A moment hierarchy for spins 1 on a square gyrobicupola

All 16 sites have spin s = 1. H = Σ J Sᵢ·Sⱼ over 32 bonds:
J = 1 on the path 1–2–…–8, 1–8, 1–9, 1–16, 2–9, 2–13, 3–10, 3–13, 4–10, 4–14, 5–11, 5–14, 6–11, 6–15, 7–12, 7–15, 8–12, 8–16, 9–10, 9–12, 10–11, 11–12, 13–14, 13–16, 14–15, 15–16
It has 4.3×10⁷ states and 16 site symmetries. Enclose its ground-state energy E₀.

Bounds are rounded outwards (lower ones down, upper ones up). Gaps and percentages come from the printed bounds.

Luttinger–Tisza. As a matrix, J + diag(μ) ⪰ 0 for μ = 2 on {1…8} and 3 on {9…16}. Then H + ½Σ μSᵢ² is a sum of squares, and E₀ ≥ −½Σ μ s(s+1) = −½(8×2×2 + 8×3×2) ≥ −40.000. With s² instead, unentangled states have ⟨H⟩ ≥ −20.000.

Or split H into solvable pieces and their symmetry images, and add up the minima. S(A) sums the spins on the sites A:
  S(9,11)·S(10,12) ≥ −2×(2 + 1) = −6; likewise S(13,15)·S(14,16)
  0.5 S(1,2,9)² ≥ 0 [8 images]
Subtract the squares' s(s+1) terms, 12×2 = 24. So E₀ ≥ −2×6 − 24 = −36. Luttinger–Tisza's optimum would make S(9,11)·S(10,12) ≈ −8.0, below its minimum.

From above, couple spins of sizes a and b to c (a ⊗ b → c), step by step. In a coupled state Sᵢ acts as gᵢS(A) (projection theorem), with g = 1 at first. Joining A to B adds the energy K times the product S(A)·S(B), where K = Σ J gᵢgⱼ over the bonds between them:
  Align S(4,13) to 2: g = 1/2.
  Align S(6,14) to 2: g = 1/2.
  Align S(7,16) to 2: g = 1/2.
  Align S(9,11) to 2: g = 1/2.
  Align S(10,12) to 2: g = 1/2.
  S₁ with S₂, 1 ⊗ 1 → 0: product (0 − 2 − 2)/2 = −2, K = 1, energy −2.
  S₃ with S(4,13), 1 ⊗ 2 → 1: product (2 − 2 − 6)/2 = −3, K = 2×1×(1/2) = 1, energy −3; g scales by (2 − 3)/2 = −1/2 and 3/2.
  S₅ with S(6,14), 1 ⊗ 2 → 1: product (2 − 2 − 6)/2 = −3, K = 2×1×(1/2) = 1, energy −3; g scales by (2 − 3)/2 = −1/2 and 3/2.
  S(9,11) with S(10,12), 2 ⊗ 2 → 0: product (0 − 6 − 6)/2 = −6, K = 4×1×(1/2)×(1/2) = 1, energy −6.
  S(7,16) with S₈, 2 ⊗ 1 → 1: product (2 − 6 − 2)/2 = −3, K = 2×1×(1/2) = 1, energy −3; g scales by (6 − 3)/2 = 3/2 and −1/2.
  S(5,6,14) with S(7,8,16), 1 ⊗ 1 → 2: product (6 − 2 − 2)/2 = 1, K = 1×(3/4)×(3/4) = 0.5625, energy 0.5625; g scales by 1/2 and 1/2.
  S(5,6,7,8,14,16) with S₁₅, 2 ⊗ 1 → 1: product (2 − 6 − 2)/2 = −3, K = 4×1×(3/8) = 1.5, energy −4.5; g scales by (6 − 3)/2 = 3/2 and −1/2.
  S(3,4,13) with S(5,6,7,8,14,15,16), 1 ⊗ 1 → 0: product (0 − 2 − 2)/2 = −2, K = 1×(−3/8)×(3/4) + 3×1×(9/16)×(3/4) = 63/64, energy −63/32.
So E₀ ≤ −2 − 3×3 − 6 + 0.5625 − 4.5 − 63/32 = −733/32, with S = 0.

Matrix-product states of spin 0 keeping 10, 30, 100 and 300 multiplets (8 s) certify E₀ ≤ −25.323, −26.388, −26.643 and −26.668. From below, minimize ⟨H⟩ over moments that obey ⟨O†O⟩ ≥ 0 for O in a growing span of operators, and two commutator conditions that any ground state meets. Quadratics are Sᵢ·Sⱼ, Sᵢ×Sⱼ and the symmetric traceless tensors SᵢᵃSⱼᵇ (also with i = j). Gaps are relative to the best trial energy, −26.668:
  the identity and the 16 spins, which is Luttinger–Tisza with the best μ (12 moments, <0.1 s): E₀ ≥ −40.000, gap 50%
  + quadratics on the 32 bonds (155 moments, 0.1 s): E₀ ≥ −28.685, gap 7.6%
  + quadratics on 84 pairs within distance 2 (480 moments, 0.7 s): E₀ ≥ −28.468, gap 6.7%
  + quadratics on all 120 pairs (518 moments, 1 s): E₀ ≥ −28.210, gap 5.8%
  + ⟨[H, Sᵢ·Sⱼ×Sₖ]⟩ = 0 (518 moments, 1 s): E₀ ≥ −28.099, gap 5.4%
  + ⟨[O†, [H, O]]⟩ ≥ 0 (518 moments, 4 s): E₀ ≥ −27.891, gap 4.6%
  + Sᵢ(Sⱼ·Sₖ) and Sᵢ·Sⱼ×Sₖ on connected sites (3280 moments, 22 s): E₀ ≥ −27.302, gap 2.4%
So −1.7064 ≤ E₀/16 ≤ −1.6667. Entanglement gains at least −20 + 26.668 = 6.668, and the enclosure's width, 0.634, is 9.5% of that.

The quadratics gain 11.79 in reaching −28.210. That bound falls to −29.171 (8% of the gain lost) without Sᵢ·Sⱼ, falls to −33.711 (47% of the gain lost) without Sᵢ×Sⱼ and falls to −28.272 (under 1% of the gain lost) without the tensors.

Uncertified mean ⟨Sᵢ·Sⱼ⟩ in the last relaxation (trial state in brackets), for 88 of the 120 pairs:
  distance 1: −0.921 (−0.950) on 8 pairs like 1–2, −0.602 (−0.546) on 16 pairs like 1–9, −1.287 (−1.291) on 8 pairs like 9–10
  distance 2: 0.167 (0.180) on 8 pairs like 1–3, 0.364 (0.301) on 16 pairs like 1–10, 0.444 (0.407) on 16 pairs like 1–12, 0.913 (0.912) on 4 pairs like 9–11
  distance 3: −0.406 (−0.301) on 8 pairs like 1–4
  distance 4: 0.652 (0.480) on 4 pairs like 1–5
The pieces' gap of 35% arises as the trial state's unrounded correlations give S(9,11)·S(10,12) ≈ −5.16 against −6 and 0.5 S(1,2,9)² ≈ 0.96 against 0.

With ⟨H⟩ at most the trial energy, quadratics and commutators certify that in any ground state ⟨Sᵢ·Sⱼ⟩, averaged over the 16 pairs like 1–9, is in [−0.957, −0.305], out of [−2, 1]. Likewise S(S+1) ≤ 6.4, so the total spin is at most 2.